The scattering parameter of the Gaussian shell of radius 2 in four dimensions, ℓ = 0, bounded by its Born series

In the continuum in four dimensions, H = −∇² + g v(r) (ħ = 1, mass ½), with v(r) = e^(−(r − 2)²). At zero energy and ℓ = 0 the radial function R approaches 1 − a/r². How tightly do N Born terms confine a at g = 5 and g = −0.45, and what changes with ℓ = 1?

Bounds are rounded outwards (lower ones down, upper ones up), as is the limit on the eigenvalues x, but coefficients in formulas go to the nearest. Percentages, except shares of μ, come from the printed numbers.

In the Born series a = m₀g − m₁g² + m₂g³ − …, each order inserts v and the zero-energy Green function 1/(2 max(r, s)²) once more. Piecewise Taylor polynomials enclose these nested integrals in 0.3 s:

m₀ = ∫ r³ v dr/2 ≈ 9.748590
m₁ ≈ 11.95251, m₂ ≈ 15.49947, m₃ ≈ 20.23321, m₄ ≈ 26.43779, m₅ ≈ 34.54998, m₆ ≈ 45.15232

These are moments of a positive measure μ on the eigenvalues x of the Birman–Schwinger kernel K = √v (−∇²)⁻¹ √v, and a = ∫ g dμ/(1 + gx). Here Tr K ≈ 1.7729, which exceeds each x, so 0 < x < 1/0.56. For g > −0.56, Jensen's inequality for dμ shows that 9.74859g/(1 + 1.22608g) is below a for repulsion and above it for attraction. For x dμ it gives a ≤ 9.74859g − 11.9525g²/(1 + 1.29675g). For (1 − 0.56x)dμ, whose mean is (m₁ − 0.56m₂)/(m₀ − 0.56m₁) ≈ 1.07123, it gives a ≥ 7.63584g/(1 + 1.07123g) + 2.11275g/(1 + 25g/14). With m₀m₂ − m₁² ≈ 8.2355, m₀m₃ − m₁m₂ ≈ 11.988 and m₁m₃ − m₂² ≈ 1.6041, the two-point Gauss rule sharpens the first formula to (9.74859g + 2.23774g²)/(1 + 1.45562g + 0.194782g²). Decimals are shown rounded, while these formulas, the Born sums and the bounds use unrounded ones. The tables use such rules for N moments, fixing nodes at the ends of the range as needed (Radau, Lobatto), and gaps are relative to a as found by direct integration.

At g = 5 the series diverges, its radius being below m₀/m₁ ≈ 0.8156:
N | Born sum | lower | upper | gap
1 | 48.74 | 4.90 | 48.8 | 547%
2 | −250.1 | 6.83 | 18.7 | 148%
3 | 1687 | 7.07 | 8.82 | 22%
4 | −10960 | 7.962 | 8.67 | 8.8%
5 | 71660 | 7.971 | 8.044 | 0.91%
6 | −468200 | 8.0264 | 8.042 | 0.19%
7 | 3059000 | 8.0265 | 8.02776 | 0.016%
Direct integration (uncertified) gives 8.02761, so the upper bound has 91% of the slack at N = 4.

At g = −0.45 the sector has no bound state, since 0.45 < 0.56:
N | Born sum | lower | upper | gap
1 | −4.387 | −22.4 | −4.3 | 177%
2 | −6.807 | −16.8 | −9.78 | 69%
3 | −8.220 | −11.5 | −10.198 | 13%
4 | −9.049 | −10.36 | −10.23303 | 1.2%
5 | −9.537 | −10.2362 | −10.233663 | 0.025%
6 | −9.824 | −10.233748 | −10.23368017 | 0.00066%
Direct integration (uncertified) gives −10.23368035, so the four-term sum misses by 12% and the Gauss rule by 0.0064%.

With ℓ = 1, R approaches r − a/r³:
m₀ = ∫ r⁵ v dr/4 ≈ 35.22755
m₁ ≈ 14.65238, m₂ ≈ 7.268483, m₃ ≈ 3.726144
Now Tr K ≈ 0.88644 and Tr K² ≈ 0.29420, so 0 < x < 1/1.84. For g > −1.84, 11.5548g/(1 + 0.154632g) + 23.6728g/(1 + 25g/46) ≤ a ≤ 35.2275g − 14.6524g²/(1 + 0.496062g). At g = 5 that is 64.4 ≤ a ≤ 70.9, around the integrated 67.01, a gap of 9.7% instead of 22%. The Gauss rule (35.2275g + 6.43916g²)/(1 + 0.598723g + 0.0427005g²) gives a ≥ 66.60. Numerically, the largest x is 1/1.931 instead of 1/0.7652, and its share of μ 76% instead of 93%.